A screened interlayer exciton

For layers 1 apart with screening length r₀ = 10, the attraction is modelled as v = ∫₀^∞ e^(−t) dt/√(r² + 1 + 100t²). In excitonic units the relative motion in the continuum plane has H = −½∇² + V, with V = −v. Enclose E, the lowest level with angular momentum m = 1.

Bounds are rounded outwards (lower ones down, upper ones up), and coefficients so as to lower each tangent and raise the parabola. Gaps and percentages come from the printed numbers.

On radial functions, with measure r dr, H = −½(d²/dr² + (1/r)d/dr) + 0.5/r² + V. Near 0, v ≈ 0.2510, and far out v ≈ 1/r − 100.5/r³. Since V ≥ −1/r, the Coulomb level with no nodes, n = 3/2, gives E ≥ −1²/(2·1.5²) = −2/9. V is convex in 1/r, so it lies above its tangent at r = 6, −0.0415 − 0.3825/r. Hence E ≥ −0.0415 − 0.3825²/(2·1.5²) ≥ −0.0741. V is concave in r², so it lies below the parabola −0.115 + 0.0004287r² that touches at r = 8.2. Its frequency is ω = √0.0008574, so E ≤ −0.115 + 2ω ≤ −0.0564.

The positive function ψ = r (r + 3.7)^(1.258) exp(−0.359r) has
  Hψ/ψ = V − 0.0644405 + 0.0285/r + 0.961622/(r + 3.7) − 0.162282/(r + 3.7)².
Interval arithmetic shows that this exceeds −0.0678 everywhere, so by Barta's theorem E does too.
Some values, each from the unrounded v:
r | r·v | V | tangent | parabola | Hψ/ψ
0.2 | 0.0498 | −0.249 | −1.95 | −0.115 | 0.0648
0.8 | 0.183 | −0.229 | −0.520 | −0.115 | −0.0517
2 | 0.361 | −0.180 | −0.233 | −0.113 | −0.0668
4 | 0.529 | −0.132 | −0.137 | −0.108 | −0.0674
6 | 0.631 | −0.105 | −0.105 | −0.0996 | −0.0675
8 | 0.701 | −0.0876 | −0.0893 | −0.0876 | −0.0675
10 | 0.752 | −0.0752 | −0.0798 | −0.0721 | −0.0675
20 | 0.880 | −0.0440 | −0.0606 | 0.0565 | −0.0667
40 | 0.954 | −0.0239 | −0.0511 | 0.571 | −0.0657

Temple's E ≥ ⟨H⟩ − variance/(ρ − ⟨H⟩) needs a floor ρ under all but one level of m = 1. The tangent at r = 11, with n = 5/2, gives −0.01922 − 0.5612²/(2·2.5²) ≥ −0.04442. That is used as ρ. The trial φ = r (1 + 0.35r)exp(−0.35r) has Hφ = r (0.245 − 0.0214375r)exp(−0.35r) + Vφ, so ⟨H⟩ ≈ 0.030625 − 0.097982 = −0.067357, the first term being kinetic, with variance 2.66e-6. Subtracting 2.66e-6/0.0229 gives E ≥ −0.06748.

Lehmann's and Ritz's bounds from r (1 + αr)exp(−αr), with a geometric sequence of α chosen afresh in each row. The moments (uncertified) are Ritz's, and the variance is that of the mixture with the highest Temple bound. Gaps are relative to the binding at the best upper bound.
functions | first α | ratio | ⟨r⟩ | ⟨v⟩ | variance | lower | upper | gap/binding | seconds, given the α
1 | 0.35 | – | 7.71 | 0.0980 | 2.7e-6 | −0.06748 | −0.06735 | 0.0019 | 0.009
2 | 0.28 | 1.2 | 7.84 | 0.0969 | 3.7e-7 | −0.067391 | −0.067379 | 1.8e-4 | 0.01
3 | 0.28 | 1.2 | 7.84 | 0.0968 | 7.3e-8 | −0.0673839 | −0.0673811 | 4.2e-5 | 0.01
5 | 0.3 | 1.3 | 7.84 | 0.0969 | 2.3e-8 | −0.06738219 | −0.06738139 | 1.2e-5 | 0.02
8 | 0.3 | 1.2 | 7.84 | 0.0969 | 7.4e-10 | −0.067381612 | −0.067381581 | 4.6e-7 | 0.03

So −0.067381612 ≤ E ≤ −0.067381581. Half of the variance comes from r < 2.3 with one function, and from r < 2.1 with 8. Relative to the binding energy, the earlier lower bounds fall short of the best upper one by 230% (Coulomb), 10% (tangent) and 0.62% (Barta).

Varying r₀:
r₀ | tangent | parabola | lower | upper
3.5 | −0.1213 | −0.0857 | −0.108957 | −0.108956
7 | −0.0891 | −0.0662 | −0.080744 | −0.080743
10 | −0.0741 | −0.0564 | −0.067382 | −0.067381
14 | −0.0613 | −0.0476 | −0.056000 | −0.055999
28 | −0.03992 | −0.0322 | −0.036845 | −0.036844